Bounds on ground-state properties from bounds on energies

Example 1: ethenethiol with its C1–C2 bond stretched to 2.05 Å, in STO-3G

Ethenethiol (C₂H₄S, SMILES C=CS, with its heavy atoms numbered from the left), with its C1–C2 bond stretched from 1.32 to 2.05 Å. Its nuclei are fixed at these points, in Å:
C1 0.595 −2.086 0
C2 −0.618 −0.434 0
S −0.078 1.233 0
H4 1.67 −2.011 0
H5 0.178 −3.077 0
H6 −1.695 −0.496 0
H7 1.228 0.967 0
We keep 18 electrons in 16 localized RHF/STO-3G orbitals, and freeze 14 core electrons. Filled in Hartree–Fock: 1 = σ(C1–C2), 2 = π(C1–C2), 3 = σ(C1–H4), 4 = σ(C1–H5), 5 = σ(C2–S), 6 = σ(C2–H6), 7 = sp(S), 8 = p(S), 9 = σ(S–H7). Empty: 10 = σ*(C1–C2), 11 = π*(C1–C2), 12 = σ*(C1–H4), 13 = σ*(C1–H5), 14 = σ*(C2–S), 15 = σ*(C2–H6), 16 = σ*(S–H7).

H is the Hamiltonian in these orbitals, defined by its integrals rounded to doubles, and E₀ is its lowest singlet energy, in this finite basis and not the continuum. Energies are in millihartree, measured from the Hartree–Fock energy, rounded to −469.95225 hartree. Hartree–Fock means the solution that our iterations reach, which need not be the lowest. Bounds are proved, rounding errors included, and other numbers are only computed. The bounds are rounded outwards, and the windows between them come from the printed numbers. A solve can stop short of its optimum, usually by under 0.1 millihartree, so two solves of the same program can differ slightly.

A lower bound L comes from a semidefinite program that writes H − L as a sum of squares, plus terms that vanish at this electron number and spin. The P, Q and G conditions supply the squares O†O in which O is a sum of terms a_p a_q (P), of terms a†_p a†_q (Q), or of terms a†_p a_q and a constant (G). The T2′ condition supplies (C + u)†(C + u) + (C + v)(C + v)†, whose three-body parts cancel. Here C is a sum of cubic terms a†_p a_q a_r, and u and v are sums of single annihilators. We use the doublet part of T2′, in which C has spin ½ and is a sum of terms E_pq a_r, where E_pq = a†_p↑ a_q↑ + a†_p↓ a_q↓. The dual program minimizes the energy over one- and two-electron density matrices that give the vanishing terms a zero mean and no allowed square a negative one. No real state need have these relaxed density matrices.

An upper bound comes from a trial state, for which we try two or more choices of orbitals and starting point, suggested by a rough solve with T2′, and keep the most promising. Apart from the bound, we compute the state's second-order perturbation correction, from a random sample of its terms if there are too many to sum. After the rough solve, each solve starts near the trial state's density matrices or from an earlier solution, so a relaxed value that hardly affects the lower bound can stay too close to the trial state's.

A selected-CI trial state of about 1 million determinants in atom-centred orbitals gives E₀ ≤ −317.33, and second-order perturbation theory would lower its energy by 0.04. P, Q and G give E₀ ≥ −382.74, so the window between the bounds is 65.41 wide. Adding T2′ gives E₀ ≥ −320.65, a window of 3.32.

To bound the mean of an observable A, let E(λ) be the lowest singlet energy of H + λ(A − m), where m is the trial state's mean, rounded. Every lowest singlet of H has E(λ) ≤ E₀ + λ(⟨A⟩ − m), and E₀ ≤ U = −317.33. So a lower bound L on E(λ) gives ⟨A⟩ ≥ m − (U − L)/λ if λ > 0, and ⟨A⟩ ≤ m + (U − L)/|λ| if λ < 0.

If the window is W at λ = 0 and L falls by χλ²/2, the best |λ| is √(2W/χ), which bounds ⟨A⟩ to within √(2Wχ). We estimate χ as 2σ²/Δ, where σ² is the squared norm of (A − m)ψ and Δ is its mean excitation energy, both within the determinants of the trial state ψ. Each solve also gives the relaxed mean of A, and so that of H itself, which is L − λ(relaxed mean of A − m). At the best λ this equals U. So we raise |λ| if it lies below U, and lower |λ| if it lies above. For each sign we stop when it is near U, when the relaxed mean of A is nearly at the end of its range, or after four tries.

Observable 1 is the number of electrons in the orbitals that Hartree–Fock leaves empty. Its mean is 0.000 in Hartree–Fock and m = 0.972 in the trial state. The relaxed density matrices give 1.002 with P, Q and G, and 0.973 with T2′. Here σ² = 1.2 and Δ = 830, so χ ≈ 0.0029.

With P, Q and G, W ≈ 65, so we start at |λ| = 210 and expect ±0.61.
λ | relaxed mean of A | E(λ) ≥ | ⟨A⟩ | relaxed mean of H − U
210 | 0.381 | −455.45 | ≥ m − 138.12/210 ≥ 0.314 | −14
240 | 0.342 | −473.77 | ≥ m − 156.44/240 ≥ 0.320 | −5
−210 | 2.508 | −545.85 | ≤ m + 228.52/210 ≤ 2.061 | 94
−130 | 1.952 | −444.33 | ≤ m + 127.00/130 ≤ 1.949 | 0
So 0.320 ≤ ⟨A⟩ ≤ 1.949.

With T2′, W ≈ 3.3, so we start at |λ| = 48 and expect ±0.14.
λ | relaxed mean of A | E(λ) ≥ | ⟨A⟩ | relaxed mean of H − U
48 | 0.740 | −326.38 | ≥ m − 9.05/48 ≥ 0.783 | 2.1
37 | 0.789 | −324.09 | ≥ m − 6.76/37 ≥ 0.789 | 0.0
−48 | 1.250 | −327.20 | ≤ m + 9.87/48 ≤ 1.178 | 3.5
−32 | 1.152 | −323.54 | ≤ m + 6.21/32 ≤ 1.167 | −0.4
So 0.789 ≤ ⟨A⟩ ≤ 1.167.

Observable 2 is the dipole moment along y, in atomic units, with the nuclei and any core included. Its mean is 0.801 in Hartree–Fock and m = −0.044 in the trial state. The relaxed density matrices give 0.142 with P, Q and G, and −0.016 with T2′. Here σ² = 8.1 and Δ = 600, so χ ≈ 0.027.

With P, Q and G, W ≈ 65, so we start at |λ| = 69 and expect ±1.9.
λ | relaxed mean of A | E(λ) ≥ | ⟨A⟩ | relaxed mean of H − U
69 | −2.200 | −452.13 | ≥ m − 134.80/69 ≥ −1.998 | 14
−69 | 3.915 | −513.22 | ≤ m + 195.89/69 ≤ 2.795 | 77
−45 | 2.366 | −436.94 | ≤ m + 119.61/45 ≤ 2.614 | −11
So −1.998 ≤ ⟨A⟩ ≤ 2.614.

With T2′, W ≈ 3.3, so we start at |λ| = 16 and expect ±0.42.
λ | relaxed mean of A | E(λ) ≥ | ⟨A⟩ | relaxed mean of H − U
16 | −0.519 | −324.27 | ≥ m − 6.94/16 ≥ −0.478 | 0.7
−16 | 0.552 | −325.50 | ≤ m + 8.17/16 ≤ 0.467 | 1.4
−13 | 0.438 | −323.89 | ≤ m + 6.56/13 ≤ 0.461 | −0.3
So −0.478 ≤ ⟨A⟩ ≤ 0.461.

Observable 3 is the kinetic energy of the electrons that aren't frozen, in hartree. Its mean is 27.248 in Hartree–Fock and m = 27.614 in the trial state. The relaxed density matrices give 27.677 with P, Q and G, and 27.622 with T2′. Here σ² = 4.6 and Δ = 1100, so χ ≈ 0.0084.

With P, Q and G, W ≈ 65, so we start at |λ| = 120 and expect ±1.0.
λ | relaxed mean of A | E(λ) ≥ | ⟨A⟩ | relaxed mean of H − U
120 | 26.635 | −440.77 | ≥ m − 123.44/120 ≥ 26.585 | −6
−120 | 29.138 | −472.62 | ≤ m + 155.29/120 ≤ 28.909 | 28
−99 | 28.842 | −443.75 | ≤ m + 126.42/99 ≤ 28.891 | −5
So 26.585 ≤ ⟨A⟩ ≤ 28.891.

With T2′, W ≈ 3.3, so we start at |λ| = 28 and expect ±0.24.
λ | relaxed mean of A | E(λ) ≥ | ⟨A⟩ | relaxed mean of H − U
28 | 27.356 | −324.18 | ≥ m − 6.85/28 ≥ 27.369 | 0.4
−28 | 27.911 | −324.86 | ≤ m + 7.53/28 ≤ 27.883 | 0.8
So 27.369 ≤ ⟨A⟩ ≤ 27.883.

Observable 4 is the probability n↑n↓ that π*(C1–C2) holds two electrons. Its mean is 0.000 in Hartree–Fock and m = 0.172 in the trial state. The relaxed density matrices give 0.160 with P, Q and G, and 0.165 with T2′. Here σ² = 0.14 and Δ = 530, so χ ≈ 5.3×10⁻⁴.

With P, Q and G, W ≈ 65, so we start at |λ| = 500 and expect ±0.26.
λ | relaxed mean of A | E(λ) ≥ | ⟨A⟩ | relaxed mean of H − U
500 | 0.019 | −440.52 | ≥ m − 123.19/500 ≥ −0.075 | −47
990 | 0.007 | −519.33 | ≥ m − 202.00/990 ≥ −0.033 | −39
1600 | 0.003 | −621.49 | ≥ m − 304.16/1600 ≥ −0.019 | −34
2400 | 0.002 | −757.37 | ≥ m − 440.04/2400 ≥ −0.012 | −32
−500 | 0.846 | −566.34 | ≤ m + 249.01/500 ≤ 0.671 | 88
−310 | 0.658 | −452.75 | ≤ m + 135.42/310 ≤ 0.609 | 15
So −0.012 ≤ ⟨A⟩ ≤ 0.609. The lower end is no news, as A ≥ 0 in any state.

With T2′, W ≈ 3.3, so we start at |λ| = 110 and expect ±0.059.
λ | relaxed mean of A | E(λ) ≥ | ⟨A⟩ | relaxed mean of H − U
110 | 0.102 | −325.21 | ≥ m − 7.88/110 ≥ 0.100 | −0.2
−110 | 0.280 | −325.61 | ≤ m + 8.28/110 ≤ 0.248 | 3.6
−73 | 0.233 | −322.50 | ≤ m + 5.17/73 ≤ 0.243 | −0.7
−80 | 0.240 | −322.95 | ≤ m + 5.62/80 ≤ 0.243 | −0.2
So 0.100 ≤ ⟨A⟩ ≤ 0.243.

Observable 5 is the bond order, half the occupation of σ(C1–H4) minus half that of σ*(C1–H4). Its mean is 1.000 in Hartree–Fock and m = 0.973 in the trial state. The relaxed density matrices give 0.963 with P, Q and G, and 0.972 with T2′. Here σ² = 0.040 and Δ = 1700, so χ ≈ 4.7×10⁻⁵.

With P, Q and G, W ≈ 65, so we start at |λ| = 1700 and expect ±0.078.
λ | relaxed mean of A | E(λ) ≥ | ⟨A⟩ | relaxed mean of H − U
1700 | −0.922 | −1969.42 | ≥ m − 1652.09/1700 ≥ 0.001 | 1569
290 | 0.933 | −389.23 | ≥ m − 71.90/290 ≥ 0.725 | −60
630 | 0.751 | −424.03 | ≥ m − 106.70/630 ≥ 0.803 | 33
540 | 0.838 | −408.40 | ≥ m − 91.07/540 ≥ 0.804 | −18
−1700 | 0.993 | −401.58 | ≤ m + 84.25/1700 ≤ 1.023 | −50
−3800 | 0.997 | −449.24 | ≤ m + 131.91/3800 ≤ 1.008 | −41
−6300 | 0.999 | −512.28 | ≤ m + 194.95/6300 ≤ 1.004 | −31
So 0.804 ≤ ⟨A⟩ ≤ 1.004. The upper end is no news, as A ≤ 1 in any state.

With T2′, W ≈ 3.3, so we start at |λ| = 370 and expect ±0.018.
λ | relaxed mean of A | E(λ) ≥ | ⟨A⟩ | relaxed mean of H − U
370 | 0.9288 | −326.99 | ≥ m − 9.66/370 ≥ 0.946 | 6.7
200 | 0.957 | −322.17 | ≥ m − 4.84/200 ≥ 0.948 | −1.6
250 | 0.951 | −323.13 | ≥ m − 5.80/250 ≥ 0.949 | −0.3
−370 | 0.9846 | −323.01 | ≤ m + 5.68/370 ≤ 0.989 | −1.4
−500 | 0.9869 | −324.67 | ≤ m + 7.34/500 ≤ 0.988 | −0.4
So 0.949 ≤ ⟨A⟩ ≤ 0.988.

Observable 6 is the occupation of π*(C1–C2). Its mean is 0.000 in Hartree–Fock and m = 0.621 in the trial state. The relaxed density matrices give 0.572 with P, Q and G, and 0.610 with T2′. Here σ² = 0.58 and Δ = 490, so χ ≈ 0.0024.

With P, Q and G, W ≈ 65, so we start at |λ| = 230 and expect ±0.56.
λ | relaxed mean of A | E(λ) ≥ | ⟨A⟩ | relaxed mean of H − U
230 | 0.181 | −450.43 | ≥ m − 133.10/230 ≥ 0.042 | −32
330 | 0.126 | −497.43 | ≥ m − 180.10/330 ≥ 0.075 | −17
390 | 0.105 | −527.79 | ≥ m − 210.46/390 ≥ 0.081 | −9
−230 | 1.581 | −497.53 | ≤ m + 180.20/230 ≤ 1.405 | 41
−180 | 1.433 | −453.06 | ≤ m + 135.73/180 ≤ 1.376 | 10
So 0.081 ≤ ⟨A⟩ ≤ 1.376.

With T2′, W ≈ 3.3, so we start at |λ| = 52 and expect ±0.13.
λ | relaxed mean of A | E(λ) ≥ | ⟨A⟩ | relaxed mean of H − U
52 | 0.444 | −325.73 | ≥ m − 8.40/52 ≥ 0.459 | 0.8
−52 | 0.826 | −325.50 | ≤ m + 8.17/52 ≤ 0.779 | 2.5
−38 | 0.762 | −323.08 | ≤ m + 5.75/38 ≤ 0.773 | −0.4
So 0.459 ≤ ⟨A⟩ ≤ 0.773.

Example 2: methanethiol with its C–S bond stretched to 2.55 Å, in 6-31G

The definitions and methods carry over from above, with every symbol now referring to this example.

Methanethiol (CH₄S, SMILES CS), with its C–S bond stretched from 1.82 to 2.55 Å. Its nuclei are fixed at these points, in Å:
C 0.043 −1.633 0
S −0.1 0.913 0
H3 0.557 −1.971 −0.895
H4 −0.979 −1.997 0
H5 0.557 −1.971 0.895
H6 1.213 1.131 0
We keep 14 electrons in 24 localized RHF/6-31G orbitals, and freeze 12 core electrons. Filled in Hartree–Fock: 1 = σ(C–S), 2 = σ(C–H3), 3 = σ(C–H4), 4 = σ(C–H5), 5 = s(S), 6 = pz(S), 7 = σ(S–H6). Empty: 8 = σ*(C–S), 9 = σ*(C–H3), 10 = σ*(C–H4), 11 = σ*(C–H5), 12 = σ*(S–H6). Outer (empty, and beyond the valence shells): 13–16 = s, px, py, pz on C; 17–20 = s, px, py, pz on S; 21 = s on H3; 22 = s on H4; 23 = s on H5; 24 = s on H6.

Energies are in millihartree, measured from the Hartree–Fock energy, rounded to −437.57689 hartree.

A selected-CI trial state of about 1.9 million determinants in localized orbitals gives E₀ ≤ −200.32, and second-order perturbation theory would lower its energy by 0.30. P, Q and G give E₀ ≥ −248.59, so the window between the bounds is 48.27 wide. Adding T2′ gives E₀ ≥ −201.92, a window of 1.60.

Every lowest singlet of H has E(λ) ≤ E₀ + λ(⟨A⟩ − m), and E₀ ≤ U = −200.32.

Observable 1 is the kinetic energy of the electrons that aren't frozen, in hartree. Its mean is 19.893 in Hartree–Fock and m = 20.210 in the trial state. The relaxed density matrices give 20.247 with P, Q and G, and 20.215 with T2′. Here σ² = 22 and Δ = 1100, so χ ≈ 0.040.

With P, Q and G, W ≈ 48, so we start at |λ| = 49 and expect ±2.0.
λ | relaxed mean of A | E(λ) ≥ | ⟨A⟩ | relaxed mean of H − U
49 | 18.310 | −295.06 | ≥ m − 94.74/49 ≥ 18.276 | −2
−49 | 22.395 | −302.16 | ≤ m + 101.84/49 ≤ 22.289 | 5
So 18.276 ≤ ⟨A⟩ ≤ 22.289.

With T2′, W ≈ 1.6, so we start at |λ| = 8.9 and expect ±0.36.
λ | relaxed mean of A | E(λ) ≥ | ⟨A⟩ | relaxed mean of H − U
8.9 | 19.845 | −203.53 | ≥ m − 3.21/8.9 ≥ 19.849 | 0.0
−8.9 | 20.594 | −203.65 | ≤ m + 3.33/8.9 ≤ 20.585 | 0.1
So 19.849 ≤ ⟨A⟩ ≤ 20.585.

Observable 2 is the net charge of C, from intrinsic atomic orbitals (built on a minimal ANO-RCC basis), with any outer orbital counted on its own atom. Its mean is −0.235 in Hartree–Fock and m = −0.271 in the trial state. The relaxed density matrices give −0.270 with P, Q and G, and −0.271 with T2′. Here σ² = 1.3 and Δ = 1000, so χ ≈ 0.0026.

With P, Q and G, W ≈ 48, so we start at |λ| = 190 and expect ±0.50.
λ | relaxed mean of A | E(λ) ≥ | ⟨A⟩ | relaxed mean of H − U
190 | −0.915 | −308.22 | ≥ m − 107.90/190 ≥ −0.839 | 14
160 | −0.807 | −290.53 | ≥ m − 90.21/160 ≥ −0.835 | −4
−190 | 0.322 | −305.37 | ≤ m + 105.05/190 ≤ 0.282 | 8
So −0.835 ≤ ⟨A⟩ ≤ 0.282.

With T2′, W ≈ 1.6, so we start at |λ| = 35 and expect ±0.091.
λ | relaxed mean of A | E(λ) ≥ | ⟨A⟩ | relaxed mean of H − U
35 | −0.384 | −203.89 | ≥ m − 3.57/35 ≥ −0.373 | 0.4
−35 | −0.160 | −203.87 | ≤ m + 3.55/35 ≤ −0.169 | 0.3
So −0.373 ≤ ⟨A⟩ ≤ −0.169.

Observable 3 is the number of electrons in the orbitals that Hartree–Fock leaves empty. Its mean is 0.000 in Hartree–Fock and m = 0.329 in the trial state. The relaxed density matrices give 0.419 with P, Q and G, and 0.337 with T2′. Here σ² = 0.61 and Δ = 1300, so χ ≈ 9.4×10⁻⁴.

With P, Q and G, W ≈ 48, so we start at |λ| = 320 and expect ±0.30.
λ | relaxed mean of A | E(λ) ≥ | ⟨A⟩ | relaxed mean of H − U
320 | 0.153 | −275.72 | ≥ m − 75.40/320 ≥ 0.093 | −19
420 | 0.126 | −294.74 | ≥ m − 94.42/420 ≥ 0.104 | −9
−320 | 3.125 | −656.70 | ≤ m + 456.38/320 ≤ 1.756 | 438
−90 | 1.101 | −274.35 | ≤ m + 74.03/90 ≤ 1.152 | −5
So 0.104 ≤ ⟨A⟩ ≤ 1.152.

With T2′, W ≈ 1.6, so we start at |λ| = 58 and expect ±0.055.
λ | relaxed mean of A | E(λ) ≥ | ⟨A⟩ | relaxed mean of H − U
58 | 0.257 | −203.98 | ≥ m − 3.66/58 ≥ 0.265 | 0.5
50 | 0.266 | −203.44 | ≥ m − 3.12/50 ≥ 0.266 | 0.0
−58 | 0.487 | −206.22 | ≤ m + 5.90/58 ≤ 0.431 | 3.3
−31 | 0.404 | −203.15 | ≤ m + 2.83/31 ≤ 0.421 | −0.5
−36 | 0.416 | −203.55 | ≤ m + 3.23/36 ≤ 0.419 | −0.1
So 0.266 ≤ ⟨A⟩ ≤ 0.419.

Observable 4 is the probability n↑n↓ that σ(C–S) holds two electrons. Its mean is 1.000 in Hartree–Fock and m = 0.899 in the trial state. The relaxed density matrices give 0.887 with P, Q and G, and 0.897 with T2′. Here σ² = 0.091 and Δ = 750, so χ ≈ 2.4×10⁻⁴.

With P, Q and G, W ≈ 48, so we start at |λ| = 630 and expect ±0.15.
λ | relaxed mean of A | E(λ) ≥ | ⟨A⟩ | relaxed mean of H − U
630 | 0.022 | −611.09 | ≥ m − 410.77/630 ≥ 0.246 | 142
300 | 0.162 | −332.87 | ≥ m − 132.55/300 ≥ 0.457 | 89
170 | 0.629 | −266.29 | ≥ m − 65.97/170 ≥ 0.510 | −20
210 | 0.488 | −279.83 | ≥ m − 79.51/210 ≥ 0.520 | 7
−630 | 0.976 | −281.64 | ≤ m + 81.32/630 ≤ 1.029 | −33
−1200 | 0.985 | −328.64 | ≤ m + 128.32/1200 ≤ 1.006 | −25
−1800 | 0.990 | −381.98 | ≤ m + 181.66/1800 ≤ 1.000 | −18
−2300 | 0.992 | −427.99 | ≤ m + 227.67/2300 ≤ 0.998 | −14
So 0.520 ≤ ⟨A⟩ ≤ 0.998.

With T2′, W ≈ 1.6, so we start at |λ| = 120 and expect ±0.028.
λ | relaxed mean of A | E(λ) ≥ | ⟨A⟩ | relaxed mean of H − U
120 | 0.818 | −206.15 | ≥ m − 5.83/120 ≥ 0.850 | 3.9
61 | 0.866 | −202.90 | ≥ m − 2.58/61 ≥ 0.856 | −0.6
73 | 0.859 | −203.34 | ≥ m − 3.02/73 ≥ 0.857 | −0.1
−120 | 0.931 | −203.96 | ≤ m + 3.64/120 ≤ 0.930 | 0.2
So 0.857 ≤ ⟨A⟩ ≤ 0.930.

Observable 5 is the occupation of σ(S–H6). Its mean is 2.000 in Hartree–Fock and m = 1.968 in the trial state. The relaxed density matrices give 1.964 with P, Q and G, and 1.967 with T2′. Here σ² = 0.053 and Δ = 1600, so χ ≈ 6.6×10⁻⁵.

With P, Q and G, W ≈ 48, so we start at |λ| = 1200 and expect ±0.080.
λ | relaxed mean of A | E(λ) ≥ | ⟨A⟩ | relaxed mean of H − U
1200 | 0.092 | −1583.57 | ≥ m − 1383.25/1200 ≥ 0.815 | 868
240 | 1.891 | −255.24 | ≥ m − 54.92/240 ≥ 1.739 | −36
400 | 1.055 | −325.26 | ≥ m − 124.94/400 ≥ 1.655 | 240
300 | 1.751 | −262.89 | ≥ m − 62.57/300 ≥ 1.759 | 3
−1200 | 1.992 | −267.75 | ≤ m + 67.43/1200 ≤ 2.025 | −39
−2900 | 1.997 | −313.88 | ≤ m + 113.56/2900 ≤ 2.008 | −29
−4900 | 1.9986 | −373.73 | ≤ m + 173.41/4900 ≤ 2.004 | −23
So 1.759 ≤ ⟨A⟩ ≤ 2.004. The upper end is no news, as A ≤ 2 in any state.

With T2′, W ≈ 1.6, so we start at |λ| = 220 and expect ±0.015.
λ | relaxed mean of A | E(λ) ≥ | ⟨A⟩ | relaxed mean of H − U
220 | 1.9332 | −205.01 | ≥ m − 4.69/220 ≥ 1.946 | 3.0
120 | 1.954 | −202.70 | ≥ m − 2.38/120 ≥ 1.948 | −0.7
150 | 1.949 | −203.18 | ≥ m − 2.86/150 ≥ 1.948 | 0.0
−220 | 1.9797 | −203.33 | ≤ m + 3.01/220 ≤ 1.982 | −0.4
−260 | 1.9811 | −203.82 | ≤ m + 3.50/260 ≤ 1.982 | −0.1
So 1.948 ≤ ⟨A⟩ ≤ 1.982.